The one-dimensional soft-Coulomb model of [Li–H–H–H]²⁺

Four electrons on a continuous line repel by w(r) = 1/√(r² + 1), in atomic units. Fixed nuclei of charges 3, 1, 1 and 1 at x = −4.5, −1.5, 1.5 and 4.5 attract each with v(x) = −3/√((x + 4.5)² + 1) − 1/√((x + 1.5)² + 1) − 1/√((x − 1.5)² + 1) − 1/√((x − 4.5)² + 1). E is the lowest singlet, and E′ the lowest triplet. Nuclear repulsion is not included.

Bounds, including those on v and orbital energies, are rounded outwards (lower ones down, upper ones up). Gaps come from the printed numbers.

Cutting the line at ±13 with Neumann conditions can only lower E, and v ≥ −0.564 outside. With one, two, three or four electrons out there, their repulsion dropped and the rest bounded as below, the energy is at least −6.720 − 0.564 = −7.284, −5.167 − 2 × 0.564 = −6.295, −2.960 − 3 × 0.564 = −4.652 or −4 × 0.564 = −2.256. So a lower bound for |x| < 13 holds on the whole line, up to −7.284.

At the nuclei, v(−4.5) = −3 − 1/√10 − 1/√37 − 1/√82 = −3.591, v(−1.5) = −3/√10 − 1 − 1/√10 − 1/√37 = −2.429, v(1.5) = −3/√37 − 1/√10 − 1 − 1/√10 = −2.126 and v(4.5) = −3/√82 − 1/√37 − 1/√10 − 1 = −1.812. Inside the cuts, orbitals 1 to 5 have energies of at least −2.960, −2.217, −1.912, −1.721, −1.492. Dropping w gives E ≥ −2 × 2.960 − 2 × 2.217 = −10.354.

A preliminary trial state gives E ≤ −7.83. Bazley's inequality w ≥ P[P(w + c)⁻¹P]⁻¹P − c holds for any projection P and shift c > 0. If P keeps the orbital products with energy under the cutoff −7.83 + 6c, all others stay at or above −7.83, and a finite matrix gives the bound. Projected singly, the pairs in the orbitals (1,1,2,2), even or odd under exchange, would trade means for harmonic means:
pair | number | ⟨w⟩ | 1/⟨1/(w + 0.02)⟩ − 0.02
(1,1) even | 1 | 0.779 | 0.721
(1,2) odd | 3 | 0.487 − 0.060 ≈ 0.427 | 0.372
(1,2) even | 1 | 0.487 + 0.060 ≈ 0.547 | 0.436
(2,2) even | 1 | 0.589 | 0.457
First order is about −10.354 + 0.779 + 3 × 0.427 + 0.547 + 0.589 ≈ −7.158. The cutoff −7.71 keeps 106 singlets and gives −7.864. The best trial state's main configurations in the first eight orbitals have these uncertified weights.
orbitals | energy | in that matrix's lowest state | in the best trial state
(1,1,2,3) | −2 × 2.960 − 2.217 − 1.912 = −10.049 | 0.3528 | 0.3548
(1,1,2,4) | −2 × 2.960 − 2.217 − 1.721 = −9.858 | 0.2706 | 0.2665
(1,1,2,5) | −2 × 2.960 − 2.217 − 1.492 = −9.629 | 0.1107 | 0.1054
(1,1,3,3) | −2 × 2.960 − 2 × 1.912 = −9.744 | 0.0775 | 0.0800
(1,1,2,2) | −2 × 2.960 − 2 × 2.217 = −10.354 | 0.0570 | 0.0579
(1,1,3,5) | −2 × 2.960 − 1.912 − 1.492 = −9.324 | 0.0396 | 0.0389
(1,1,3,4) | −2 × 2.960 − 1.912 − 1.721 = −9.553 | 0.0358 | 0.0365
all others | – | 0.0560 | 0.0600

Rayleigh–Ritz with walls at ±13 gives upper bounds, and gaps are relative to w's effect, 2.51.
c | cutoff | Neumann states | lower | upper | gap | time
0.02 | −7.71 | 106 | −7.864 | −7.840 | 0.96% | 80 ms
0.15 | −6.93 | 277 | −7.8524 | −7.8426 | 0.39% | 0.13 s
0.3 | −6.03 | 689 | −7.8479 | −7.8437 | 0.17% | 0.34 s
So −7.8479 ≤ E ≤ −7.8437. Removing electrons in turn (the least spin is lowest, by Lieb–Mattis) leaves [Li–H–H–H]³⁺ in [−6.7181, −6.7165], costing 1.1256 to 1.1314, then [Li–H–H–H]⁴⁺ in [−5.16668, −5.16666], costing 1.54982 to 1.55144, then [Li–H–H–H]⁵⁺ in [−2.95908, −2.95906], costing 2.20758 to 2.20762.

The same method encloses the other state.
state | bound without w (inside the cuts) | main orbitals and weight | lower | upper | minus E
lowest triplet | −10.049 | (1,1,2,4), 35% | −7.8186 | −7.8141 | [0.0251, 0.0338]

Moving the four nuclei gives:
spacings | nuclear repulsion | that plus E | E′ − E (≥ 0 by Lieb–Mattis)
2, 2, 2 | 5w(2) + 4w(4) + 3w(6) = 3.6994 | [−5.2463, −5.2423] | [0.1300, 0.1387]
2.5, 2.5, 2.5 | 5w(2.5) + 4w(5) + 3w(7.5) = 3.0379 | [−5.2810, −5.2769] | [0.0570, 0.0687]
3, 3, 3 | 5w(3) + 4w(6) + 3w(9) = 2.57003 | [−5.2779, −5.2736] | [0.0251, 0.0338]
3.5, 3.5, 3.5 | 5w(3.5) + 4w(7) + 3w(10.5) = 2.2237 | [−5.2661, −5.2584] | [0.0058, 0.0214]
4.5, 4.5, 4.5 | 5w(4.5) + 4w(9) + 3w(13.5) = 1.7480 | [−5.2348, −5.2263] | [0, 0.0128]
So along this path the total has a local minimum between (2, 2, 2) and (3.5, 3.5, 3.5).